Two-electron density-matrix bounds for singlet VN at 2.2 Å, (8e, 9o)

The bond is stretched from 1.53 to 2.2 Å. H is the Coulomb Hamiltonian of 8 electrons in the 9 natural orbitals of a ¹A₂ CASSCF/cc-pVDZ solution, with 11 inner orbitals (7 a₁, 2 b₁, 2 b₂) kept full. This finite model is defined by its integrals in double precision, and its lower bounds say nothing about the continuum.

Orbitals (C2v labels; main atomic weights; outer means beyond the valence shells):
1 (a₁): σ; N 2p 75%, V 4s 11%
2 (b₁), 3 (b₂): π; V 3d 50%, N 2p 49%
4 (a₁): V 4sσ
5 (a₂): V 3dδ
6 (b₁), 7 (b₂): π*; N 2p 49%, V 3d 49%
8 (a₁): σ*; V 3d 59%, N 2p 14%, non-valence 23%
9 (a₁): outer σ

The determinant Φ with occupations |202200200⟩ lies at −996.8369 hartree. E is H's lowest singlet eigenvalue, in millihartree (mEh) from there, and −E will be called the correlation energy. How closely does each positivity condition bound E, and what does it forbid?

Energy bounds are rounded outwards (lower ones down, upper ones up). The gaps and percentages that follow come from the printed numbers.

⟨H⟩ is linear in the one- and two-electron density matrices (the moments), so its minimum under conditions that every state obeys is a lower bound, here certified in interval arithmetic. The minimizing moments are called the optimum. With annihilators a, occupations n = a†a and their total N, ⟨B†B⟩ ≥ 0 for any linear combination B of monomials aa (D), a†a† (Q) or a†a (G). For aaa (T1) or a†aa (T2), the three-electron terms cancel in ⟨B†B + BB†⟩ ≥ 0. The moments are spin-invariant, and obey the sum rules ⟨X(N − 8)⟩ = ⟨XS_z⟩ = 0 for X = 1 or a†a. So the 8 electrons form 10 singlet and 18 triplet pairs, and the 10 holes 15 and 30. The 498 distinct moments fill blocks of these sizes.
operators | A₁ | A₂ | B₁ | B₂
D, Q, spin 0 | 17 | 8 | 10 | 10
D, Q, spin 1 | 8 | 8 | 10 | 10
G, spin 0 | 25 | 16 | 20 | 20
G, spin 1 | 25 | 16 | 20 | 20
T1, spin 1/2 | 64 | 56 | 60 | 60
T1, spin 3/2 | 16 | 24 | 22 | 22
T2, spin 1/2 | 196 | 169 | 182 | 182
T2, spin 3/2 | 80 | 80 | 82 | 82

Full CI (1,296 ¹A₂ functions) gives a state Ψ with the leading weights |222110000⟩ 0.341, |211111100⟩ 0.104, |220110200⟩ 0.101, |202112000⟩ 0.101, |212111000⟩ 0.088, |221110100⟩ 0.088 and occupations 1.918, 1.367, 1.367, 1.001, 1.000, 0.633, 0.633, 0.072, 0.009. By symmetry Φ has no weight in it, so the correlation energy here includes a change of configuration. Ψ proves E ≤ −462.87 and is numerically exact, so a lower bound's gap to that is its own slack.

In the ladder, Pauli caps each spin orbital at one electron. An eigenvalue is the least value of a condition's mean square over B with coefficients of norm 1, and the last column has those below −10⁻⁵ of the next two conditions, at each optimum.
conditions | E ≥ | gap | gap over −E | seconds | eigenvalues
D | −5432 | 4969.13 | 1074% | 0.1 | Q −3.0, G −12
D+Pauli | −5172 | 4709.13 | 1017% | 0.2 | Q −1.0, G −5.8
DQ | −3568 | 3105.13 | 671% | 0.2 | G −3.0, T1 −0.50
DG | −500.6 | 37.73 | 8.2% | 0.2 | Q −0.14, T1 −0.14
DQG | −493.3 | 30.43 | 6.6% | 0.3 | T1 −0.059, T2 −0.088
DQG+T1 | −482.74 | 19.87 | 4.3% | 0.9 | T2 −0.038
DQG+T2 | −469.33 | 6.46 | 1.4% | 5.3 | T1 −0.0027
DQG+T1+T2 | −468.73 | 5.86 | 1.3% | 5.5 | –

D alone lets orbital 5 [V 3dδ] hold 3.98 electrons, and Pauli closes 5.2% of the D gap.

The D+Pauli optimum violates Q, for example on orbital 5 [V 3dδ]. For B = a†₅↑a†₅↓, B†B = (1−n₅↑)(1−n₅↓) = 1 − n₅↑ − n₅↓ + n₅↑n₅↓ has the rounded mean 0.000 in Ψ, but −1.000 in that optimum. In all, Q closes 34% of the D+Pauli gap. Imposing this inequality alone gives E ≥ −5116, or 3.5% of the gain from Q.

The DQ optimum violates G, for example on orbitals 1 [σ] and 5 [V 3dδ]. For B = a†₅↑a₁↓, B†B = n₁↓(1−n₅↑) = n₁↓ − n₁↓n₅↑ has the mean 0.476 in Ψ, but −0.973 in that optimum. In all, G closes 99.0% of the DQ gap. Imposing this inequality alone gives E ≥ −3562, or 0.2% of the gain from G. All of G on these 2 orbitals gives E ≥ −3554, or 0.5% of that gain.

The DG optimum violates Q, for example on orbitals 1 [σ] and 4 [V 4sσ]. Take B₁ = a†₄↑a†₄↓ and B₂ = a†₁↑a†₁↓.
rounded mean of | Ψ | DG
B₁†B₁ = (1−n₄↑)(1−n₄↓) = 1 − n₄↑ − n₄↓ + n₄↑n₄↓ | 0.002 | 0.049
B₂†B₂ = (1−n₁↑)(1−n₁↓) = 1 − n₁↑ − n₁↓ + n₁↑n₁↓ | 0.015 | 0.012
B₁†B₂ = a₄↓a₄↑a†₁↑a†₁↓ = a†₁↑a†₁↓a₄↓a₄↑ | −0.001 | −0.106
In the last column the cross term's size exceeds the Cauchy–Schwarz limit √(0.049×0.012) = 0.024. For B = B₁ + B₂, ⟨B†B⟩ = 0.049 + 0.012 − 2×0.106 = −0.151, against 0.015 in Ψ. In all, Q closes 19% of the DG gap. Imposing this 2×2 block alone gives E ≥ −499.9, or 9.6% of the gain from Q. All of Q on these 2 orbitals gives E ≥ −499.8, or 11% of that gain.

The DQG optimum violates T1, for example on orbitals 5 [V 3dδ] and 6 [π*]. For B = a₆↑a₅↓a₅↑ (braces are anticommutators), {B†, B} = n₅↑n₅↓n₆↑ + (1−n₅↑)(1−n₅↓)(1−n₆↑) = 1 − n₅↑ − n₅↓ − n₆↑ + n₅↑n₅↓ + n₅↑n₆↑ + n₅↓n₆↑ has the rounded mean 0.000 in Ψ, but −0.021 in that optimum. In all, T1 closes 35% of the DQG gap. Imposing this inequality alone gains next to nothing. All of T1 on these 2 orbitals gains next to nothing.

The DQG optimum violates T2, for example on orbitals 3 [π], 4 [V 4sσ], 5 [V 3dδ] and 7 [π*]. Take B₁ = a†₅↑a₇↑a₄↑ and B₂ = a†₅↓a₄↑a₃↓.
rounded mean of | Ψ | DQG
{B₁†, B₁} = n₄↑(1−n₅↑)n₇↑ + (1−n₄↑)n₅↑(1−n₇↑) = n₅↑ − n₄↑n₅↑ + n₄↑n₇↑ − n₅↑n₇↑ | 0.407 | 0.499
{B₂†, B₂} = n₃↓n₄↑(1−n₅↓) + (1−n₃↓)(1−n₄↑)n₅↓ | 0.128 | 0.017
{B₁†, B₂} = −[n₄↑ + (1−n₄↑)]a†₅↓a†₇↑a₅↑a₃↓ = −a†₅↓a†₇↑a₅↑a₃↓ | −0.193 | −0.162
In the last column the cross term's size exceeds the Cauchy–Schwarz limit √(0.499×0.017) = 0.092. For B = B₁ + 3B₂, ⟨B†B + BB†⟩ = 0.499 + 9×0.017 − 6×0.162 = −0.320, against 0.401 in Ψ. In all, T2 closes 79% of the DQG gap. Imposing this 2×2 block alone gains next to nothing. All of T2 on these 4 orbitals gives E ≥ −493.0, or 1.3% of the gain from T2.

The DQG+T1 optimum violates T2, for example on orbitals 4 [V 4sσ], 5 [V 3dδ], 6, 7 [π*] and 8 [σ*]. Take B₁ = a†₄↓a₅↑a₄↑, B₂ = a†₇↓a₇↑a₅↑, B₃ = a†₆↓a₆↑a₅↑ and B₄ = a†₈↓a₈↑a₅↑.
rounded mean of | Ψ | DQG+T1
{B₁†, B₁} = n₄↑(1−n₄↓)n₅↑ + (1−n₄↑)n₄↓(1−n₅↑) = n₄↓ − n₄↑n₄↓ + n₄↑n₅↑ − n₄↓n₅↑ | 0.1711 | 0.1305
{B₂†, B₂} = n₅↑n₇↑(1−n₇↓) + (1−n₅↑)(1−n₇↑)n₇↓ | 0.0900 | 0.0762
{B₃†, B₃} = n₅↑n₆↑(1−n₆↓) + (1−n₅↑)(1−n₆↑)n₆↓ | 0.0900 | 0.0762
{B₄†, B₄} = n₅↑n₈↑(1−n₈↓) + (1−n₅↑)(1−n₈↑)n₈↓ | 0.0239 | 0.0561
{B₁†, B₂} = −[n₅↑ + (1−n₅↑)]a†₄↑a†₇↓a₇↑a₄↓ = −a†₄↑a†₇↓a₇↑a₄↓ | 0.0475 | 0.0332
{B₁†, B₃} = −[n₅↑ + (1−n₅↑)]a†₄↑a†₆↓a₆↑a₄↓ = −a†₄↑a†₆↓a₆↑a₄↓ | 0.0475 | 0.0332
{B₁†, B₄} = −[n₅↑ + (1−n₅↑)]a†₄↑a†₈↓a₈↑a₄↓ = −a†₄↑a†₈↓a₈↑a₄↓ | 0.0053 | 0.0084
{B₂†, B₃} = [n₅↑ + (1−n₅↑)]a†₆↓a†₇↑a₇↓a₆↑ = a†₆↓a†₇↑a₇↓a₆↑ | −0.0441 | −0.0560
{B₂†, B₄} = [n₅↑ + (1−n₅↑)]a†₇↑a†₈↓a₈↑a₇↓ = a†₇↑a†₈↓a₈↑a₇↓ | −0.0071 | −0.0170
{B₃†, B₄} = [n₅↑ + (1−n₅↑)]a†₆↑a†₈↓a₈↑a₆↓ = a†₆↑a†₈↓a₈↑a₆↓ | −0.0071 | −0.0170
For B = B₁ − 2B₂ − 2B₃ − B₄, the last column gives ⟨B†B + BB†⟩ = 0.1305 + 4×0.0762 + 4×0.0762 + 0.0561 − 4×0.0332 − 4×0.0332 − 2×0.0084 − 8×0.0560 − 4×0.0170 − 4×0.0170 = −0.0702, against 0.1148 in Ψ. In all, T2 closes 71% of the DQG+T1 gap. Imposing this 4×4 block alone gives E ≥ −482.29, or 3.2% of the gain from T2. All of T2 on these 5 orbitals gives E ≥ −482.09, or 4.6% of that gain.

The optima's moments, here and above, are uncertified. In this selection, n with no arrow counts both spins, and S is an orbital's spin.
rounded mean of | Ψ | DQG+T1+T2 | DQG+T1 | DQG | DQ
n₁ | 1.918 | 1.881 | 1.846 | 1.853 | 0.990
n₂, n₃ | 1.367 | 1.408 | 1.441 | 1.461 | 1.000
n₄ | 1.001 | 1.000 | 1.009 | 0.983 | 0.545
n₅ | 1.000 | 1.001 | 0.994 | 1.010 | 1.000
n₆, n₇ | 0.633 | 0.591 | 0.549 | 0.536 | 1.000
n₈ | 0.072 | 0.105 | 0.143 | 0.137 | 0.903
n₉ | 0.009 | 0.015 | 0.027 | 0.025 | 0.562
a†₆↑a†₆↓a₂↓a₂↑ | −0.321 | −0.313 | −0.318 | −0.364 | 0.000
a†₈↑a†₈↓a₁↓a₁↑ | −0.095 | −0.098 | −0.120 | −0.129 | −0.030
a†₉↑a†₉↓a₁↓a₁↑ | −0.024 | −0.025 | −0.044 | −0.051 | 0.019
S₄·S₅ | −0.490 | −0.496 | −0.535 | −0.643 | 0.038
S₄·S₆ | −0.071 | −0.067 | −0.050 | −0.018 | 0.000

So −468.73 ≤ E ≤ −462.87.